Delsarte–Yudin bounds for 19 pure states on ℂP² with the Gaussian core exp(−8r²)

N = 19 pure states of a system with 3 levels act as classical particles. Unit vectors x and y have the distance r = √(1 − |⟨x,y⟩|²). The energy E sums exp(−8r²) over all 171 pairs, and E₀ is its minimum.

Bounds are rounded outwards (lower ones down, upper ones up). Gaps come from the printed bounds.

With t = |⟨x,y⟩|², a pair has f(t) = exp(8t − 8). The zonal polynomials of ℂP² are P₁ = (3t − 1)/2, P₂ = (10t² − 8t + 1)/3, P₃ = (35t³ − 45t² + 15t − 1)/4, P₄ = (126t⁴ − 224t³ + 126t² − 24t + 1)/5, … By the addition theorem, each structure factor S_k = 1 + (2/19) Σ_pairs P_k(t) is a sum of squares. For h = Σ c_k P_k,
E = 180.5 c₀ − 9.5 h(1) + Σ_pairs (f − h) + 9.5 Σ_(k≥1) c_k S_k,
so E₀ ≥ 180.5 c₀ − 9.5 h(1) if h ≤ f and c₁, c₂, … ≥ 0.

Where should h touch f? The uniform moments are ⟨t^j⟩ = 1/3, 1/6, 1/10, 1/15, … If S₁ to S_m vanished, a particle's 18 partners would have Σ t^j = 19⟨t^j⟩ − 1 = 16/3, 13/6, 9/10, 4/15, … up to j = m. Rule m, the Gauss or Radau quadrature for these sums, puts w partners at each root t of a polynomial. As f's derivatives are nonnegative, its Hermite interpolant there is an h ≤ f. Each has c_k ≥ 0, and proves E₀ ≥ 9.5 Σ w f. The last column is the rule's own 1 + Σ w P_(m+1)(t), which no real configuration can make negative. All entries are calculated from the unrounded t and w.
m | polynomial | t (w) | f(t) | lower bound | S_(m+1)
1 | 27t − 8 | 8/27 (18) | 0.003590 | 0.613 | −2.0
2 | t(32t − 13) | 0 (4.87), 13/32 (13.13) | 0.0003355, 0.008652 | 1.094 | −0.17
3 | 100t² − 44t + 1 | 0.024 (5.5), 0.416 (12.5) | 0.0004066, 0.009350 | 1.1319 | 2.7
At m = 4, the rule has a root outside (0, 1). Rule 3 has S₅ = 0.48, S₆ = 0.45, S₇ = 1.4, S₈ = 1.2, S₉ = 0.83, and nothing negative up to k = 16, so by duality those degrees add nothing.

For an explicit h of degree 3, round the nodes to 0.02, 0.02, 0.42, 0.42 (doubled where h is tangent). Calculated unrounded and shown to 6 decimals, f's divided differences are
order 0: 0.000394, 0.000394, 0.009658, 0.009658
order 1: 0.003149, 0.02316, 0.077262
order 2: 0.050027, 0.135254
order 3: 0.213067
h = 0.000394 + 0.003149(t − 0.02) + 0.050027(t − 0.02)² + 0.213067(t − 0.02)²(t − 0.42)
= 0.000315 + 0.004813t − 0.047984t² + 0.213067t³
= 0.015229 + 0.062844 P₁ + 0.067788 P₂ + 0.024351 P₃.
Here f − h = (t − 0.02)²(t − 0.42)² f⁽⁴⁾(ξ)/24 ≥ 0, h(1) = 0.17021 and E₀ ≥ 1.131.

The best of 1000 numerical descents has, numerically, 4 kinds of site (9 + 6 + 3 + 1). Its pairs lie at t = 0 (×12), 0.021 (×18), 0.026 (×9), 0.053 (×9), 0.230 (×6), 1/4 (×3), 0.260 (×9), 0.385 (×18), 0.396 (×18), 0.419 (×18), 0.441 (×9), 0.464 (×36), 0.469 (×6), where f = 0.0003355, 0.0003974, 0.0004131, 0.0005121, 0.002111, 0.002479, 0.002696, 0.007301, 0.007957, 0.009606, 0.01141, 0.01377, 0.01427 (at the unrounded t). Its verified energy gives 1.1319 ≤ E₀ ≤ 1.1957. Relative to the upper bound, the gap is 49% at degree 1, 8.5% at 2 and 5.3% at 3.

Of the remaining gap of 0.0638, Σ (f − h) supplies 39.3% (all shares are uncertified, and from unrounded values). Here the trial's pairs are assigned to the relaxed optimum's nearest shell in t:
r | partners, relaxed | partners, trial | share of gap
0.764 | 12.5 | 12.95 | 38.3%
0.988 | 5.50 | 5.05 | 1.0%
The S_k supply 60.7%. Forbidding P_k at degree 3 adds the last column to the relative gap. A 0 means zero within the solvers' tolerance.
k | c_k | relaxed S_k | trial S_k | share of gap | loss
1 | 0.0623 | 0 | 2.4×10⁻⁵ | under 0.1% | 87%
2 | 0.0670 | 0 | 0.020 | 19.7% | 43%
3 | 0.0241 | 0 | 0.11 | 41.0% | 3.1%

No slack term can exceed the gap, so a ground state has every r ≥ 0.5 (by interval bounds on the last f − h; the trial's least is 0.729) and S₁ ≤ 0.0638/(9.5c₁) ≤ 0.11.